Raising a lower bound one Pauli string at a time: 8 electrons in 7 orbitals of cyclopropylamine with its N–C2 bond stretched to 2.00 Å

Cyclopropylamine (C₃H₇N, SMILES NC1CC1, with its heavy atoms numbered from the left), with its N–C2 bond stretched from 1.43 to 2.00 Å. Bond lengths in Å: C2–C4 1.51; N–H5 1.01. We keep 8 electrons in 7 localized RHF/cc-pVDZ orbitals, and freeze the other 24. Filled in the mean field: 1 = σ(N–H5), 2 = σ(C2–C4), 3 = σ(N–C2), 4 = sp(N). Empty: 5 = σ*(N–C2), 6 = σ*(C2–C4), 7 = σ*(N–H5).

We keep only the states in which each of the orbital pairs (1, 7), (2, 6) and (3, 5) holds one up and one down electron. Orbital 4 stays full. Each electron is then a qubit, which is 0 in the first orbital of its pair and 1 in the second. Qubits 1, 2 and 3 are the pairs' up electrons, and 4, 5 and 6 their down electrons. Leaving out states can only raise the energy, so a lower bound for these qubits is not one for the whole active space. In Pauli strings, with rounded coefficients in millihartree and without its constant or any very small terms, H is defined as the average of this sum and its image under the exchange of qubits 1 ↔ 4, 2 ↔ 5 and 3 ↔ 6:
−30 X1 − 940 Z1 + 31 X2 − 830 Z2 − 66 X3 − 434 Z3 + 13 X1X2 − 2 X1Z2 + 2 Z1X2 + 87 X1X3 − 2 Y1Y3 + 3 Z1X3 + 166 X1X4 + 35 X1Z4 + 19 Z1Z4 + 13 X1X5 − 2 X1Z5 + 2 Z1X5 + 114 X1X6 − 3 X1Z6 + 10 Z1X6 + 2 Z1Z6 − 60 X2X3 − 15 X2Z3 + 3 Y2Y3 + 3 Z2X3 + 148 X2X5 + 6 X2Z5 + 14 Z2Z5 − 81 X2X6 − 25 X2Z6 + 3 Z2X6 + 3 Z2Z6 + 169 X3X6 + 46 X3Z6 + 14 Z3Z6

E₀ is the lowest eigenvalue of this H. Its energy is linear in the moments, the expectation values of Pauli strings. As H is real, we can take the state to be real, so that strings with an odd number of Y's have moment zero. We also average the state over the exchange, so that a string and its image have the same moment. Minimizing ⟨H⟩ over all values of the moments that meet a chosen set of necessary conditions is a semidefinite program, and gives a lower bound (the moment or sum-of-squares hierarchy, or bootstrap).

The conditions that we impose are:
- Box bounds: every moment is within ±1.
- The square O†O has ⟨O†O⟩ ≥ 0 for every real combination O of the operators in a chosen basis, so that their moment matrix ⟨A†B⟩ is positive semidefinite. The basis can hold 1 and any string on one or two qubits, times i if it has an odd number of Y's. Products follow from X² = Y² = Z² = 1, XY = iZ, YZ = iX and ZX = iY. A moment enters the program when it first appears in H or in a condition, so a larger basis can bring new unknowns. So we test a candidate on the known part of its matrix, leaving out the operators whose products with it are new moments.

This H is small enough to diagonalize, so we do that first. To make a trial state, we take the main kets of the exact lowest state, and optimize and round their amplitudes. This trial state, which we don't normalize, gives an upper bound. Its kets give the qubits in order, with Z = 1 on 0 and Z = −1 on 1.
ψ = 500|000000⟩ − 92|001001⟩ − 44|010010⟩ − 43|100100⟩ − 16|001100⟩ − 16|100001⟩ + 12|001010⟩ + 12|010001⟩ + 9|101101⟩ + 9|011011⟩ − 7|001000⟩ − 7|101000⟩ − 7|000001⟩ − 7|000101⟩ + 6|011000⟩ + 6|000011⟩ + 4|110110⟩ − 2|110000⟩ − 2|010100⟩ − 2|100010⟩ − 2|000110⟩ + 2|011001⟩ + 2|001011⟩ + |011110⟩ + |110011⟩
Its energy is U ≈ −2217.696, and its correlation energy, counted from its first ket, is 66. By the gap we mean U minus the lower bound, and by a gain or loss a rise or fall of the lower bound. We also use E₀ to judge our progress and decide when to stop.

We start with these operators in the basis:
Basis: 1, Z1, X2, Z2, X3, Z3, Z4, X5, Z5, X6, Z6, X1X3, X1X4, X1Z4, Z1X4, X1X6, X2X3, X2X5, X2X6, X3X4, X3X5, X3X6, X3Z6, Z3X6, X4X6, X5X6
The bound is then −2242.75.

At each step we look for single operators or small groups that would rule out the current minimizer, and shortlist them, mainly by cheap estimates that use ψ. We try each candidate by solving again, and keep the one that raises the bound most per operator. Those that we show or work through are picked afterwards: the winner, and a sample that favours large gains and violations. Choices are made before rounding, and ties or very near ties are broken arbitrarily. Gains, losses and computed bounds follow from the rounded gaps, so a very small gain or loss shows as zero. Moments, matrix entries, weights and other diagnostics are each rounded from unrounded values, so they can disagree in the last digits, or show as zero when small. Numbers are computed in floating point unless they are called proved. Proved bounds are rounded outwards, and the windows between them come from the printed numbers, as do percentages. By the minimizer we mean the optimal moments, taken near their analytic centre if they aren't unique.

The dual solution is a certificate: it writes ⟨H⟩ as the bound plus nonnegative terms, such as weighted squares. A term's slack is its value in ψ, so the slacks add up to the gap and show where the bound, or ψ, falls short. In a tight certificate, an operator's square can therefore have a large weight only if the operator nearly annihilates ψ. A certificate's split into squares isn't unique, so squares that we quote in different places can come from different splits.

Step 1. The gap is 25.05. We try 30 candidates, and show 12.
Terms with most slack, taking at most one from each block: the square of X3Z6 − Z3X6 − 0.7 X2X3 + 0.7 X5X6 + … with weight 2.1 has 8; 3.0(1 + ⟨Y2Y3⟩) has 2.9.
(a) The minimizer has ⟨Y2Y3⟩ = −1 (−0.04 in ψ; coefficient 3 in ⟨H⟩, counting every term with this moment), ⟨Z2⟩ = 0.98, ⟨Z3Z6⟩ = 0.98 and ⟨X2X3Z6⟩ = 0.03. For O = Z3 − iY2X3 − 0.6 Z6 − 0.6 X2X3,
⟨O†O⟩ = 2.72 + 2⟨Y2Y3⟩ − 1.2⟨Z3Z6⟩ − 1.2⟨Z2⟩ + 0.72⟨X2X3Z6⟩ = 2.72 − 2.00 − 1.18 − 1.18 + 0.02 = −1.62, against 0.30 in ψ.
Adding iY2X3 would bring in the new moment ⟨Y2Y3X6⟩. It gains 15.38.
(b) The minimizer has ⟨X1Z5⟩ = 1 (0.00 in ψ; coefficient −2 in ⟨H⟩), ⟨Z1⟩ = 0.98 and ⟨Z1Z2X4⟩ = −0.14. For O = X4 − 0.7 Z2 − 0.7 Z1X4,
⟨O†O⟩ = 1.98 − 1.4⟨X1Z5⟩ − 1.4⟨Z1⟩ + 0.98⟨Z1Z2X4⟩ = 1.98 − 1.40 − 1.37 − 0.14 = −0.93, against 0.60 in ψ.
Adding X4 would bring in the new moment ⟨X1X2X5⟩. It gains 5.88.
Gains from other candidates: X1 → 5.88; iX1Y3 → 4.13; iY1X3 → 13.10; iX1Y4, iZ1Y4 and iY4Z5 → 6.42; Y2Y3 → 10.38; Y3Y5 and Y3Y6 → 10.12; iY4X6 → 13.10; Y4Y6 → 7.86; iY5X6 → 15.38; Y5Y6 → 10.38.
We keep iY2X3. To see why iY2X3 and X2X3 go together, note that iY2X3|000000⟩ = −X2X3|000000⟩. So this ket of ψ is annihilated by iY2X3 + X2X3. Its square averages to 0.034 in ψ, against 1.0 for iY2X3 alone. The new certificate has iY2X3 in the square of X2X3 + 0.98 iY2X3 + 0.18 X3X5 − 0.05 X3X6 + …, with weight 280.

Step 2. The gap is 9.67. We try 30 candidates, and show 10.
(a) The minimizer has ⟨X1Z5⟩ = 1 (0.00 in ψ; coefficient −2 in ⟨H⟩), ⟨Z1⟩ = 0.98 and ⟨Z1Z2X4⟩ = −0.10. For O = X1 − 0.7 Z5 − 0.7 X1Z4,
⟨O†O⟩ = 1.98 − 1.4⟨X1Z5⟩ − 1.4⟨Z1⟩ + 0.98⟨Z1Z2X4⟩ = 1.98 − 1.40 − 1.37 − 0.10 = −0.89, against 0.60 in ψ.
Adding X1 would bring in the new moment ⟨X1X2X5⟩, and constrain ⟨X1Z2⟩ and ⟨X1Z5⟩, whose box-bound terms have slack 2.0 + 2.0 = 4.0. It gains 5.54.
(b) The minimizer has ⟨X1Z3⟩ = 0.01, ⟨Z2Z6⟩ = 0.91 and ⟨X1Z3Z4⟩ = 0.19. For O = Z2 − X4 + 0.7 Z1X4 − 0.6 Z6,
⟨O†O⟩ = 2.85 − 2⟨X1Z5⟩ + 1.4⟨Z1Z2X4⟩ − 1.2⟨Z2Z6⟩ − 1.4⟨Z1⟩ + 1.2⟨X1Z3⟩ − 0.84⟨X1Z3Z4⟩ = 2.85 (diagonal) − 4.75 (cross terms) = −1.90, against 0.37 in ψ.
Adding X4 would bring in the new moment ⟨X1X2X5⟩, and constrain ⟨X1Z2⟩ and ⟨X1Z5⟩, whose box-bound terms have slack 2.0 + 2.0 = 4.0. It gains 5.58.
Gains from other candidates: X1Z2 → 4.19; iY1Z2 and iZ2Y3 → 4.81; iY1X3 → 3.34; Z1Z3 → 2.87; iY1X4 → 1.77; X1Z5 → 4.19; X4Z5 → 4.18; iX5Y6 → 0.55.
We keep X4. The new certificate has X4 in the square of Z4 − 0.17 Z1 + 0.07 X4 − 0.58 + …, with weight 300.

In tables, O combines the new operators, and perhaps some already in the basis, so that its square has a negative average at the minimizer.

Step 3. The gap is 4.09. We try 30 candidates, and show 10.
The off-diagonal moments that lower the minimizer's energy most, relative to ψ, are ⟨Y1Y3⟩ = 1 (0.04 in ψ; coefficient −2 in ⟨H⟩), ⟨X2Z3⟩ = 0.029 (0.001 in ψ; coefficient −15 in ⟨H⟩), ⟨X1X4⟩ = −0.1714 (−0.1690 in ψ; coefficient 166 in ⟨H⟩) and ⟨X1X6⟩ = −0.0586 (−0.0552 in ψ; coefficient 114 in ⟨H⟩).
The minimizer has ⟨Z1X2⟩ = −0.12 (0.00 in ψ; coefficient 2 in ⟨H⟩), ⟨Z1⟩ = 0.98, ⟨X2⟩ = −0.01 and ⟨Z2⟩ = 0.98. For O = Z1X3 + X2X3 − 0.9 X3 + 0.9 iY2X3,
⟨O†O⟩ = 3.62 + 2⟨Z1X2⟩ − 1.8⟨Z1⟩ − 1.8⟨X2⟩ − 1.8⟨Z2⟩ = 3.620 − 0.240 − 1.764 + 0.018 − 1.764 = −0.130, against 0.081 in ψ.
Adding Z1X3 would bring in 6 new moments. It gains 0.49.
Other candidates:
add | O | ⟨O†O⟩ | in ψ | gain
iX1Y3 | Z1 − 0.7 Z4 + 0.7 iX1Y3 | −0.80 | 0.53 | 2.37
iY1X3 | iY1X3 + 0.7 Z3 + 0.7 X1X3 | −0.79 | 0.54 | 2.40
Y1Y3 | Z1 + Y1Y3 − 1.4 | −1.6 | 1.1 | 1.98
iX1Y4 | X1X4 + 0.8 iX1Y4 + 0.5 X2 + 0.5 X5 | −0.61 | 0.48 | 0.77
iY2X5 | X2X5 + 0.7 iY2X5 − 0.5 X4 − 0.5 X1Z4 | −0.74 | 0.61 | 0.50
X3Z4 | X2X3 − 0.9 X3 + 0.9 iY2X3 + 0.9 X3Z4 + 0.3 X3X5 | −0.16 | 0.054 | 0.47
iX4Y6 | Z4 − 0.7 Z1 + 0.7 iX4Y6 | −0.80 | 0.53 | 2.38
iY4X6 | iY4X6 + 0.7 Z6 + 0.7 X4X6 | −0.79 | 0.54 | 2.37
Y4Y6 | Z4 + Y4Y6 − 1.4 | −1.6 | 1.1 | 2.00
We keep iY1X3. Note that iY1X3|000000⟩ = −X1X3|000000⟩. So this ket of ψ is annihilated by iY1X3 + X1X3. Its square averages to 0.034 in ψ, against 1.0 for iY1X3 alone. The new certificate has iY1X3 in the square of X1X3 + 0.99 iY1X3 + 0.17 X3X4 − 0.1 + …, with weight 152.

Step 4. The gap is 1.687. We try 29 candidates, and show 8.
Terms with most slack: the square of Z1 + 0.42 Z2 + 0.41 Z5 − 1.36 + … with weight 22 has 0.52.
Off the diagonal, the energy is lowered most by ⟨X2Z3⟩ = 0.024 (0.001 in ψ; coefficient −15 in ⟨H⟩), ⟨X1X3⟩ = −0.015 (−0.011 in ψ; coefficient 87 in ⟨H⟩) and ⟨X1X4⟩ = −0.1708 (−0.1690 in ψ; coefficient 166 in ⟨H⟩).
add | O | ⟨O†O⟩ | in ψ | gain
iY4 | X4 + 0.8 iY4 − 0.8 X2X5 + 0.5 X1Z4 | −0.83 | 0.82 | 0.749
X1X2, X1X5 | X4 − 0.7 Z1X4 + 0.5 X1X2 + 0.5 X1X5 | −0.70 | 0.53 | 0.553
iY1X4 | X1X4 + 0.7 iY1X4 + 0.5 X2 + 0.5 X5 | −0.70 | 0.53 | 0.575
iZ1Y5 | Z4 + X5 + 0.9 iZ1Y5 + 0.3 X2 − 0.9 | −0.21 | 0.10 | 0.466
Z2X3 | X1X3 − Z2X3 + 0.9 X3 + 0.9 iY1X3 | −0.19 | 0.081 | 0.549
iY2Z4 | Z1 + X2 + 0.9 iY2Z4 + 0.3 X5 − 0.9 | −0.21 | 0.10 | 0.458
iX2Y5 | X2X5 + 0.7 iX2Y5 − 0.5 X4 − 0.4 X1Z4 | −0.69 | 0.52 | 0.518
iZ2Y5 | X5 + 0.9 iZ2Y5 + 0.5 X1X4 | −0.35 | 0.27 | 0.653
We keep iY4. Note that iY4|000000⟩ = −X4|000000⟩. So this ket of ψ is annihilated by iY4 + X4. Its square averages to 0.034 in ψ, against 1.0 for iY4 alone. The new certificate has iY4 in the square of iY4 + 0.96 X4 + 0.17 X1Z4 + 0.09 Z4 + …, with weight 325, and its cross terms with iY4 supply 111 of the coefficient 166 of ⟨X1X4⟩ in ⟨H⟩.

Step 5. The gap is 0.938. We try 30 candidates, and show 8.
Terms with most slack: the square of X4 + 0.75 iY4 − 0.27 Z1X4 + 0.26 Z1 + … with weight 69 has 0.43.
Off the diagonal, the energy is lowered most by ⟨X2Z3⟩ = 0.023 (0.001 in ψ; coefficient −15 in ⟨H⟩), ⟨X1X4⟩ = −0.1708 (−0.1690 in ψ; coefficient 166 in ⟨H⟩), ⟨X1X3⟩ = −0.0135 (−0.0108 in ψ; coefficient 87 in ⟨H⟩) and ⟨Z1X2⟩ = −0.11 (0.00 in ψ; coefficient 2 in ⟨H⟩).
add | O | ⟨O†O⟩ | in ψ | gain
iY5 | X5 + 0.8 iY5 + 0.7 X1X4 + 0.4 X2 | −0.52 | 0.58 | 0.674
iZ1Y2 | Z4 + 0.9 X2 + 0.8 iZ1Y2 + 0.2 X5 − 0.9 | −0.13 | 0.076 | 0.386
iZ1Y5 | Z1 + 0.9 X5 + 0.8 iZ1Y5 + 0.2 X2 − 0.9 | −0.13 | 0.076 | 0.374
iX2Y4, Y2Y4 | iX2Y4 − 0.9 Y2Y4 + 0.5 X1Z4 | −0.27 | 0.29 | 0.247
iX2Y5 | X2X5 + 0.8 iX2Y5 + 0.4 X1X6 + 0.4 X3X4 | −0.57 | 0.42 | 0.064
iY2X5 | X2X5 + 0.8 iY2X5 + 0.4 X1X6 + 0.4 X3X4 | −0.57 | 0.42 | 0.063
iY2Z5 | X2 + 0.9 iY2Z5 + 0.5 X1X4 | −0.29 | 0.27 | 0.565
iZ2Y5 | X5 + 0.9 iZ2Y5 + 0.5 X1X4 | −0.29 | 0.27 | 0.547
We keep iY5. Note that iY5|000000⟩ = −X5|000000⟩. So this ket of ψ is annihilated by iY5 + X5. Its square averages to 0.034 in ψ, against 1.0 for iY5 alone. The new certificate has iY5 in the square of X5 + 0.98 iY5 + 0.17 X2 + 0.08 + …, with weight 258.

Step 6. The gap is 0.264. We try 30 candidates, and show 8.
Terms with most slack: the square of X5 + 0.99 iY5 − 0.47 X4 − 0.47 iY4 + … with weight 145 has 0.07.
add | O | ⟨O†O⟩ | in ψ | gain
Z1X3 | X5 − Z1X3 + 0.9 X3 + 0.9 iY5 | −0.15 | 0.074 | 0.029
iX1Y4 | X1X4 + 0.7 iX1Y4 − 0.5 X2X6 − 0.5 X3X5 | −0.66 | 0.65 | 0.036
iY1X4 | X1X4 + 0.7 iY1X4 − 0.5 X2X6 − 0.5 X3X5 | −0.66 | 0.65 | 0.026
iX2Y5 | X2X5 + 0.7 iX2Y5 + 0.5 X1X6 + 0.5 X3X4 | −0.61 | 0.66 | 0.037
iX3Y4 | X3X4 + 0.8 iX3Y4 + 0.5 X2X5 | −0.32 | 0.33 | 0.052
iY3X4 | X3X4 + 0.8 iY3X4 + 0.6 X2X5 | −0.25 | 0.52 | 0.048
iX3Y5 | X3X5 + 0.8 iX3Y5 − 0.6 X1X4 | −0.35 | 0.43 | 0.025
X4X5 | X1X3 + 0.8 iY1X3 − 0.6 X4X5 | −0.35 | 0.43 | 0.042
We keep iX3Y4. Note that iX3Y4|000000⟩ = −X3X4|000000⟩. So this ket of ψ is annihilated by iX3Y4 + X3X4. Its square averages to 0.034 in ψ, against 1.0 for iX3Y4 alone. The new certificate has iX3Y4 in the square of X3X4 + 0.98 iX3Y4 + 0.22 X1X3 − 0.05 X4 + …, with weight 35, and its cross terms with iX3Y4 supply 3.6 of the coefficient 10 of ⟨Z1X6⟩ in ⟨H⟩.

Step 7. The gap is 0.212. We try 29 candidates, and show 11.
(a) The minimizer has ⟨X1X2X4X6⟩ = 0.58 (0.00 in ψ; coefficient 0 in ⟨H⟩) and ⟨Z2⟩ = 0.98. For O = X3X5 + 0.9 iX3Y5 − 0.5 X1X4,
⟨O†O⟩ = 2.06 − 1.8⟨Z2⟩ − ⟨X1X2X4X6⟩ = 2.06 − 1.76 − 0.58 = −0.28, against 0.29 in ψ.
Adding iX3Y5 would bring in the new moments ⟨Y2Y5⟩, ⟨Y2Y6⟩ and ⟨Y2X3Y6⟩. It gains 0.032.
(b) The minimizer has ⟨X1Z3X4⟩ = −0.198 (−0.16 in ψ; coefficient 0 in ⟨H⟩), ⟨Z1⟩ = 0.9830, ⟨X1X3⟩ = −0.01 and ⟨Y1Y6⟩ = 0.068. For O = iX1Y6 − Y1Y6 − 0.2 X4X6 + 0.1,
⟨O†O⟩ = 2.05 − 2⟨Z1⟩ + 0.4⟨X1Z3X4⟩ − 0.2⟨Y1Y6⟩ − 0.04⟨X1X3⟩ = 2.0500 − 1.9660 − 0.0792 − 0.0136 + 0.0004 = −0.0084, against 0.0077 in ψ.
Adding iX1Y6 and Y1Y6 would bring in 18 new moments. They gain 0.020, and separately they gain 0.016 and 0.003.
Gains from other candidates: iX1Y3 → 0.019; X1Z3 → 0.014; Z1X3 → 0.015; iX1Y4 → 0.017; iY1X4 → 0.017; X1X5 → 0.014; iY2X6 → 0.032; X3Z4 → 0.014; iX4Y6 and Y4Y6 → 0.018.
We keep iX3Y5. The new certificate has iX3Y5 in the square of X3X5 + 0.99 iX3Y5 + 0.17 X2X3 − 0.08 Z5 + …, with weight 306, and its cross terms with iX3Y5 supply −48 of the coefficient −81 of ⟨X2X6⟩ in ⟨H⟩.

With 7 operators added, the bound is −2217.876 and the gap is 0.180. We stop here, because little is left to gain in this way.

Putting every allowed operator into the basis would leave a gap of 0.078.

To see which of the first 6 choices still matter, we take each out of the final basis in turn:
operators | gain when added | loss if removed now
iY2X3 | 15.38 | 2.91
X4 | 5.58 | 4.14
iY1X3 | 2.40 | 1.953
iY4 | 0.749 | 0.522
iY5 | 0.674 | 0.515
iX3Y4 | 0.052 | 0.059

The sum-of-squares certificate for the conditions that we chose, rounded to rational numbers and verified in exact arithmetic, proves E₀ ≥ −2217.876. These are some of its main squares:
weight | operator | slack
404 | X4 + 0.99 iY4 + 0.17 X1Z4 + 0.07 X3 + … | 0.034
306 | X3X5 + 0.98 iX3Y5 + 0.18 X2X3 − 0.07 Z5 + … | 0.057
93 | Z6 − 0.41 X3X6 − 0.08 Z3X6 − 1.14 + … | 0.024
91 | Z3 − 0.38 X3X6 − 0.12 X5 − 1.12 + … | 0.021
68 | X5 + 0.98 iY5 − 0.23 Z5 + 0.17 X2 + … | 0.018
45 | X3X4 + 0.97 iX3Y4 + 0.25 X1X3 + 0.08 iY1X3 + … | 0.007

With the trial state, we have proved −2217.876 ≤ E₀ ≤ −2217.695, a window of 0.181, or 0.27% of ψ's correlation energy. Our earlier diagonalization gave E₀ ≈ −2217.774, so the lower bound is off by 0.102 and the upper by 0.079.